The minimal polynomial of a Kitaev–Γ model on an open chain of three sites

Each site has a spin ½ with Pauli matrices X, Y, Z, and a string is a product of these. Without writing a matrix, find the lowest eigenvalue E₀ of
  (a) H = −3Z₁Z₂ − 3X₂X₃ − X₁Y₂ − Y₁X₂ − Y₂Z₃ − Z₂Y₃
  (b) H = 3X₁X₂ + 3Z₂Z₃ − Y₁Z₂ − Z₁Y₂ − X₂Y₃ − Y₂X₃
  (c) H = 3X₁X₂ + 3Z₂Z₃ + 2Y₁Z₂ + 2Z₁Y₂ + 2X₂Y₃ + 2Y₂X₃

(a) In H², only commuting pairs leave cross terms:
  2(−3Z₁Z₂)(−X₁Y₂) = 6Y₁X₂
  2(−3Z₁Z₂)(−Y₁X₂) = 6X₁Y₂
  2(−3Z₁Z₂)(−Z₂Y₃) = 6Z₁Y₃
  2(−3X₂X₃)(−Y₁X₂) = 6Y₁X₃
  2(−3X₂X₃)(−Y₂Z₃) = 6Z₂Y₃
  2(−3X₂X₃)(−Z₂Y₃) = 6Y₂Z₃
  2(−X₁Y₂)(−Y₁X₂) = 2Z₁Z₂
  2(−X₁Y₂)(−Y₂Z₃) = 2X₁Z₃
  2(−Y₂Z₃)(−Z₂Y₃) = 2X₂X₃
Multiplying on,
  H² = 22 + 6Y₁X₂ + 6X₁Y₂ + 6Z₁Y₃ + 6Y₁X₃ + 6Z₂Y₃ + 6Y₂Z₃ + 2Z₁Z₂ + 2X₁Z₃ + 2X₂X₃
  H³ = −36 − 84Z₁Z₂ − 84X₂X₃ − 44X₁Y₂ − 60Y₁X₂ − 44Y₂Z₃ − 60Z₂Y₃ − 20Y₁X₃ − 12X₁Z₃ − 20Z₁Y₃
  H⁴ = 712 + 312Y₁X₂ + 312X₁Y₂ + 264Z₁Y₃ + 264Y₁X₃ + 312Z₂Y₃ + 312Y₂Z₃ + 232Z₁Z₂ + 88X₁Z₃ + 232X₂X₃

Try H⁴ = a + bH + cH² + dH³. Four of the coefficients require
  Z₁Y₃: 6c − 20d = 264
  X₁Z₃: 2c − 12d = 88
  constant: a + 22c − 36d = 712
  Z₁Z₂: −3b + 2c − 84d = 232
The only solution is a = −256, b = −48, c = 44, d = 0, and it fits every string. No lower degree works, so the eigenvalues are exactly the roots of x⁴ − 44x² + 48x + 256 = (x − 4)(x + 2)(x² + 2x − 32). The lowest root is −1 − √33 ≈ −6.7446.

Dividing out that root leaves q(x) = x³ + (−1 − √33)x² + (−10 + 2√33)x − 8 + 8√33, with q(E₀) = −264 − 56√33, and the projector on the lowest level is
  q(H)/q(E₀) = (1/4)[1 + (4√33/33)Z₁Z₂ + (4√33/33)X₂X₃ + (1/2 + √33/66)X₁Y₂ + (4√33/33)Y₁X₂ + (1/2 + √33/66)Y₂Z₃ + (4√33/33)Z₂Y₃ + (1/2 − √33/66)Z₁Y₃ + (1/2 − √33/66)Y₁X₃ + (√33/33)X₁Z₃].
Its trace is 8·(1/4) = 2, the number of ground states, and each coefficient in the bracket is that string's mean over them. As a check, ⟨H⟩ = −3·(4√33/33) − 3·(4√33/33) − 1/2 − √33/66 − 4√33/33 − 1/2 − √33/66 − 4√33/33 = −1 − √33.

(b) The cross terms are
  2(3X₁X₂)(−Y₁Z₂) = −6Z₁Y₂
  2(3X₁X₂)(−Z₁Y₂) = −6Y₁Z₂
  2(3X₁X₂)(−X₂Y₃) = −6X₁Y₃
  2(3Z₂Z₃)(−Y₁Z₂) = −6Y₁Z₃
  2(3Z₂Z₃)(−X₂Y₃) = −6Y₂X₃
  2(3Z₂Z₃)(−Y₂X₃) = −6X₂Y₃
  2(−Y₁Z₂)(−Z₁Y₂) = 2X₁X₂
  2(−Z₁Y₂)(−Y₂X₃) = 2Z₁X₃
  2(−X₂Y₃)(−Y₂X₃) = 2Z₂Z₃
Multiplying on,
  H² = 22 − 6Z₁Y₂ − 6Y₁Z₂ − 6X₁Y₃ − 6Y₁Z₃ − 6Y₂X₃ − 6X₂Y₃ + 2X₁X₂ + 2Z₁X₃ + 2Z₂Z₃
  H³ = 36 + 84X₁X₂ + 84Z₂Z₃ − 60Y₁Z₂ − 44Z₁Y₂ − 60X₂Y₃ − 44Y₂X₃ + 12Z₁X₃ − 20Y₁Z₃ − 20X₁Y₃
  H⁴ = 712 − 312Z₁Y₂ − 312Y₁Z₂ − 264X₁Y₃ − 264Y₁Z₃ − 312Y₂X₃ − 312X₂Y₃ + 232X₁X₂ + 88Z₁X₃ + 232Z₂Z₃

Try H⁴ = a + bH + cH² + dH³. Four of the coefficients require
  X₁Y₃: −6c − 20d = −264
  Z₁X₃: 2c + 12d = 88
  constant: a + 22c + 36d = 712
  X₁X₂: 3b + 2c + 84d = 232
The only solution is a = −256, b = 48, c = 44, d = 0, which fits every string and gives x⁴ − 44x² − 48x + 256 = (x − 2)(x + 4)(x² − 2x − 32). The lowest root is 1 − √33 ≈ −4.7446.

Now q(x) = x³ + (1 − √33)x² + (−10 − 2√33)x + 8 + 8√33, with q(E₀) = 264 − 56√33, and
  q(H)/q(E₀) = (1/4)[1 − (4√33/33)X₁X₂ − (4√33/33)Z₂Z₃ + (4√33/33)Y₁Z₂ + (−1/2 + √33/66)Z₁Y₂ + (4√33/33)X₂Y₃ + (−1/2 + √33/66)Y₂X₃ + (−1/2 − √33/66)X₁Y₃ + (−1/2 − √33/66)Y₁Z₃ − (√33/33)Z₁X₃].
Its trace is 8·(1/4) = 2. As a check, ⟨H⟩ = 3·(−4√33/33) + 3·(−4√33/33) − 4√33/33 + 1/2 − √33/66 − 4√33/33 + 1/2 − √33/66 = 1 − √33.

(c) The cross terms are
  2(3X₁X₂)(2Y₁Z₂) = 12Z₁Y₂
  2(3X₁X₂)(2Z₁Y₂) = 12Y₁Z₂
  2(3X₁X₂)(2X₂Y₃) = 12X₁Y₃
  2(3Z₂Z₃)(2Y₁Z₂) = 12Y₁Z₃
  2(3Z₂Z₃)(2X₂Y₃) = 12Y₂X₃
  2(3Z₂Z₃)(2Y₂X₃) = 12X₂Y₃
  2(2Y₁Z₂)(2Z₁Y₂) = 8X₁X₂
  2(2Z₁Y₂)(2Y₂X₃) = 8Z₁X₃
  2(2X₂Y₃)(2Y₂X₃) = 8Z₂Z₃
Multiplying on,
  H² = 34 + 12Z₁Y₂ + 12Y₁Z₂ + 12X₁Y₃ + 12Y₁Z₃ + 12Y₂X₃ + 12X₂Y₃ + 8X₁X₂ + 8Z₁X₃ + 8Z₂Z₃
  H³ = 144 + 174X₁X₂ + 174Z₂Z₃ + 156Y₁Z₂ + 136Z₁Y₂ + 156X₂Y₃ + 136Y₂X₃ + 48Z₁X₃ + 52Y₁Z₃ + 52X₁Y₃
  H⁴ = 2212 + 1200Z₁Y₂ + 1200Y₁Z₂ + 816X₁Y₃ + 816Y₁Z₃ + 1200Y₂X₃ + 1200X₂Y₃ + 1120X₁X₂ + 544Z₁X₃ + 1120Z₂Z₃

Try H⁴ = a + bH + cH² + dH³. Four of the coefficients require
  X₁Y₃: 12c + 52d = 816
  Z₁X₃: 8c + 48d = 544
  constant: a + 34c + 144d = 2212
  X₁X₂: 3b + 8c + 174d = 1120
The only solution is a = −100, b = 192, c = 68, d = 0, which fits every string and gives x⁴ − 68x² − 192x + 100 = (x² − 4x − 50)(x² + 4x − 2). The factor x² − 4x − 50 first vanishes at 2 − 3√6 ≈ −5.35 and x² + 4x − 2 first vanishes at −2 − √6 ≈ −4.45. The lowest root is 2 − 3√6 ≈ −5.3485.

Now q(x) = x³ + (2 − 3√6)x² + (−10 − 12√6)x + 4 + 6√6, with q(E₀) = 864 − 384√6, and
  q(H)/q(E₀) = (1/4)[1 − (5√6/18)X₁X₂ − (5√6/18)Z₂Z₃ − (5√6/18)Y₁Z₂ + (1/2 − √6/18)Z₁Y₂ − (5√6/18)X₂Y₃ + (1/2 − √6/18)Y₂X₃ + (1/2 + √6/18)X₁Y₃ + (1/2 + √6/18)Y₁Z₃ − (√6/9)Z₁X₃].
Its trace is 8·(1/4) = 2. As a check, ⟨H⟩ = 3·(−5√6/18) + 3·(−5√6/18) + 2·(−5√6/18) + 2·(1/2 − √6/18) + 2·(−5√6/18) + 2·(1/2 − √6/18) = 2 − 3√6.